Testing the textbook uncertainty estimate for a Coulomb-plus-linear potential in five dimensions

(a) A particle in five dimensions has H = −∇² + V with V = 4r − 2/r (ħ²/2m = 1). E₀ is its lowest energy with angular momentum ℓ = 1. The kinetic energy here is at least (49/4)/⟨r²⟩. Let C be the minimum over s > 0 of F = 49/(4s²) + V(s). Prove or refute the claim E₀ ≥ C.
(b) As in (a), with V = 9r − 2/r.

Bounds, including those on C, are rounded outwards (lower ones down, upper ones up). Gaps and percentages come from the rounded numbers as printed.

(a) Writing ψ = rYf(r), with Y a spherical harmonic, makes f a radial function in 7 dimensions, with ∇²f = f″ + 6f′/r and weight r⁶.

Jensen's inequality would settle it if V were convex in r², but 4r and −2/r are concave in it. Here F = 4s − 2/s + 49/(4s²), and
  s²(F − 59/6) = 4s³ − 59s²/6 − 2s + 49/4 = (s − 7/4)²(4s + 53/14) + (8/21)(s − 21/16)² ≥ 0
while F(5/3) = 20/3 − 6/5 + 441/100 = 2963/300 < 9.88. So C is at most that, and at least 59/6 > 9.83.

The state f = e^(−a²r²/2) has ⟨rⁿ⁺²⟩/⟨rⁿ⟩ = (n + 7)/(2a²) and ⟨r⟩ = 16/(5√π·a), and kinetic energy 7a²/2. So ⟨H⟩ = 7a²/2 + 64/(5√π·a) − 32a/(15√π), which has a minimum near a = 1.07, and a = 9/8 gives E₀ ≤ 567/128 + 512/(45√π) − 12/(5√π) < 9.50. That is less than C, so the claim is false.

A valid lower bound. For real W(r), integrating ‖f′ + Wf‖² by parts gives H = A†A + U, with A = d/dr + W and U = V + div W − W², where div W = W′ + 6W/r (it is enough to treat f that vanish near r = 0). As A†A ≥ 0, E₀ ≥ inf U, and a number lies under U if the difference can be written with no negative term. With W = a, U = 4r − a² + (6a − 2)/r, and inf U is largest near a = 1.94. For W = 2,
  div W = 12/r and W² = 4
  U = 4r − 4 + 10/r
  r(U − 43/5) = 4r² − 63r/5 + 10 = 4(r − 63/40)² + 31/400 ≥ 0
so E₀ ≥ 43/5 = 8.6.

So 8.60 ≤ E₀ ≤ 9.50, a gap of 22% of the kinetic energy (4.02). Numerically (uncertified) E₀ ≈ 9.434. On the same scale the lower bound misses it by 21%, and the upper by 1.6%. C ≈ 9.857 lies above the numerical E₀ by 11% of that scale.

(b) Jensen's inequality would settle it if V were convex in r², but 9r and −2/r are concave in it. Here F = 9s − 2/s + 49/(4s²), and
  s²(F − 139/8) = 9s³ − 139s²/8 − 2s + 49/4 = (s − 4/3)²(9s + 45/8) + (s − 3/2)² ≥ 0
while F(4/3) = 12 − 3/2 + 441/64 = 1113/64 < 17.40. So C is at most that, and at least 139/8 > 17.37.

The state f = e^(−a²r²/2) has ⟨rⁿ⁺²⟩/⟨rⁿ⟩ = (n + 7)/(2a²) and ⟨r⟩ = 16/(5√π·a), and kinetic energy 7a²/2. So ⟨H⟩ = 7a²/2 + 144/(5√π·a) − 32a/(15√π), which has a minimum near a = 1.38, and a = 4/3 gives E₀ ≤ 56/9 + 108/(5√π) − 128/(45√π) < 16.81. That is less than C, so the claim is false.

A valid lower bound. With W = a, U = 9r − a² + (6a − 2)/r, and inf U is largest near a = 2.50. For W = 5/2,
  div W = 15/r and W² = 25/4
  U = 9r − 25/4 + 13/r
  r(U − 123/8) = 9r² − 173r/8 + 13 = 9(r − 173/144)² + 23/2304 ≥ 0
so E₀ ≥ 123/8 > 15.37.

So 15.37 ≤ E₀ ≤ 16.81, a gap of 21% of the kinetic energy (6.71). Numerically (uncertified) E₀ ≈ 16.728. On the same scale the lower bound misses it by 20%, and the upper by 1.2%. C ≈ 17.390 lies above the numerical E₀ by 9.9% of that scale.